Order of two Bloch levels at Γ in a hexagonal lattice with space group P6̄m2

A particle in the infinite continuum has H = −∇² + V, with

V = −0.2 C₁ − 0.3 C₂ + 0.2 C₃
C₁ = cos x + cos y + cos(x − y)
C₂ = cos z
C₃ = [sin x − sin y − sin(x − y)] cos z

The coordinates are the phases bᵢ·r of the cell's reciprocal basis, so ∇² = ∂x² + ∂x∂y + ∂y² + 1.5∂z², with energies in units of ħ²b₁²/2m. Reciprocal vectors G = (h, j, l) have integer entries, and |G|² = h² + hj + j² + 1.5l².

At Bloch vector k = (0, 0, 0), sector A is even under (x, y, z) → (−x + y, y, z), and odd under (x, x − y, −z). Sector B is even under (−x + y, y, z) and (−y, −x, −z). Bound their lowest levels, E_A and E_B, and Δ = E_B − E_A.

Bounds are rounded outwards (lower ones down, upper ones up). Percentages, and bounds on Δ for this V, come from the printed numbers.

Term by term V ≥ −(0.2×3 + 0.3×1 + 0.2×3) = −1.5, and subdividing the cell proves V ≥ v = −0.901.

Sector A has symmetrized waves of kinetic energy 1.5, 2.5, 2.5, …, of which eight are needed.

function | kinetic energy t | mean square
f₁ = sin z | 1.5 | 1/2
f₂ = [cos x + cos y + cos(x − y)] sin z | 2.5 | 3/4
f₃ = [cos(2x − y) + cos(x − 2y) + cos(x + y)] sin z | 4.5 | 3/4
f₄ = [cos 2x + cos 2y + cos(2x − 2y)] sin z | 5.5 | 3/4
f₅ = sin 2z | 6 | 1/2
f₆ = [sin x − sin y − sin(x − y)] sin 2z | 7 | 3/4
f₇ = [cos x + cos y + cos(x − y)] sin 2z | 7 | 3/4
f₈ = [sin 2x − sin 2y − sin(2x − 2y)] sin 2z | 10 | 3/4

C₁f₁ = f₂
C₂f₁ = (1/2) f₅
C₃f₁ = (1/2) f₆
Vf₁ = −0.2 f₂ − 0.15 f₅ + 0.1 f₆
C₁f₂ = (3/2) f₁ + f₂ + f₃ + (1/2) f₄
C₂f₂ = (1/2) f₇
C₃f₂ = −(1/2) f₆ + (1/4) f₈
Vf₂ = −0.3 f₁ − 0.2 f₂ − 0.2 f₃ − 0.1 f₄ − 0.1 f₆ − 0.15 f₇ + 0.05 f₈

So f₁ has energy θ = 1.5, and squared couplings (after normalization) w₂ = 0.2²×(3/2) = 0.06, w₅ = 0.15² = 0.0225 and w₆ = 0.1²×(3/2) = 0.015. Orthogonal to f₁ and f₂, H ≥ t + v ≥ 2.5 − 0.901 = 1.599. So E = 1.421 is a lower bound if the Schur complement of H − E on f₁ and f₂ is nonnegative. Each other function lowers that by at most the product of its couplings over t + v − E, which leaves 1/2 × [[a, b], [b, c]], with
a = 0.079 − 0.0225/3.678 − 0.015/4.678 ≥ 0.0696
c = 1.3185 − 0.06/2.178 − 0.015/3.178 − 0.04875/4.678 − 0.00375/7.678 ≥ 1.2753
|b| = |−0.3 + 0.015/4.678| ≤ 0.2968
As a > 0 and ac ≥ b², E_A ≥ 1.421. From above, f₁ + u f₂ has energy (1.5 − 0.6 u + 3.45 u²)/(1 + 1.5 u²), and u = 0.23 gives E_A ≤ 1.431.

Sector B starts at t = 0, 1, 1, …, of which eight are needed.

function | t | mean square
g₁ = 1 | 0 | 1
g₂ = cos x + cos y + cos(x − y) | 1 | 3/2
g₃ = cos z | 1.5 | 1/2
g₄ = [cos x + cos y + cos(x − y)] cos z | 2.5 | 3/4
g₅ = [sin x − sin y − sin(x − y)] cos z | 2.5 | 3/4
g₆ = cos(2x − y) + cos(x − 2y) + cos(x + y) | 3 | 3/2
g₇ = cos 2x + cos 2y + cos(2x − 2y) | 4 | 3/2
g₈ = [sin 2x − sin 2y − sin(2x − 2y)] cos z | 5.5 | 3/4

C₁g₁ = g₂
C₂g₁ = g₃
C₃g₁ = g₅
Vg₁ = −0.2 g₂ − 0.3 g₃ + 0.2 g₅
C₁g₂ = (3/2) g₁ + g₂ + g₆ + (1/2) g₇
C₂g₂ = g₄
C₃g₂ = −g₅ + (1/2) g₈
Vg₂ = −0.3 g₁ − 0.2 g₂ − 0.3 g₄ − 0.2 g₅ − 0.2 g₆ − 0.1 g₇ + 0.1 g₈

Here θ = 0, and w₂ = 0.2²×(3/2) = 0.06, w₃ = 0.3²/2 = 0.045 and w₅ = 0.2²×(3/4) = 0.03. Keeping g₁ and g₂, with E = −0.139 below 1 − 0.901:
a = 0.139 − 0.045/0.738 − 0.03/1.738 ≥ 0.0607
c = 1.4085 − 0.0975/1.738 − 0.06/2.238 − 0.015/3.238 − 0.0075/4.738 ≥ 1.3193
|b| = |−0.3 + 0.03/1.738| ≤ 0.2828
As a > 0 and ac ≥ b², E_B ≥ −0.139. From above, g₁ + u g₂ has energy (−0.6 u + 1.2 u²)/(1 + 1.5 u²), and u = 0.23 gives E_B ≤ −0.069.

So far −1.57 ≤ Δ ≤ −1.49, which already puts B lower. Now let P project on a sector's n functions of least kinetic energy, listed above or not. Ritz's upper bound ignores the rest. Schur's lower bound keeps the couplings to them, but lowers V to −0.901 among them. Aronszajn's lowers W = V + 0.901 ≥ 0 to WP(PWP)⁻¹PW, and also bounds the second level, which Temple's inequality needs.

sector | n | Ritz (upper) | Schur | Aronszajn | Temple | (upper − best lower)/splitting | time
A | 1 | 1.50 | 1.29 | 1.32 | 0.51 | 12% | 4 ms
A | 3 | 1.4310 | 1.4215 | 1.4217 | 1.3923 | 0.61% | 4 ms
A | 7 | 1.4252 | 1.4228 | 1.4228 | 1.4130 | 0.16% | 4 ms
A | 16 | 1.4232513 | 1.4232442 | 1.4232443 | 1.4231629 | 0.00046% | 5 ms
B | 1 | 0.00 | −0.25 | −0.21 | −1.37 | 14% | 5 ms
B | 3 | −0.069 | −0.142 | −0.133 | −0.161 | 4.2% | 4 ms
B | 7 | −0.10601 | −0.10660 | −0.10658 | −0.10878 | 0.037% | 5 ms
B | 17 | −0.1064899 | −0.1064950 | −0.1064949 | −0.1065371 | 0.00033% | 5 ms

Hence −1.5297462 ≤ Δ ≤ −1.5297342, and B is lower. Among all the levels at this k (uncertified), E_A is band 8 and E_B is band 1.

First-order perturbation theory gives Δ = −1.5. Second order gives 1.5 − 0.06/1 − 0.0225/4.5 − 0.015/5.5 ≈ 1.4323 for A, which is provably too high, by about 0.59% of |Δ|. For B it gives 0 − 0.06/1 − 0.045/1.5 − 0.03/2.5 ≈ −0.1020, which is provably too high, by about 0.29% of |Δ|.

By Hellmann–Feynman, ⟨C⟩ is a level's slope in that term's amplitude. Every term has mean 0 in f₁ and g₁. The means in the converged states are uncertified, and the last column is proved.

term | mean in state A | in state B | Δ without the term
C₁ | 0.73 | 0.71 | [−1.54, −1.53]
C₂ | 0.03 | 0.20 | [−1.51, −1.50]
C₃ | −0.02 | −0.07 | [−1.53, −1.52]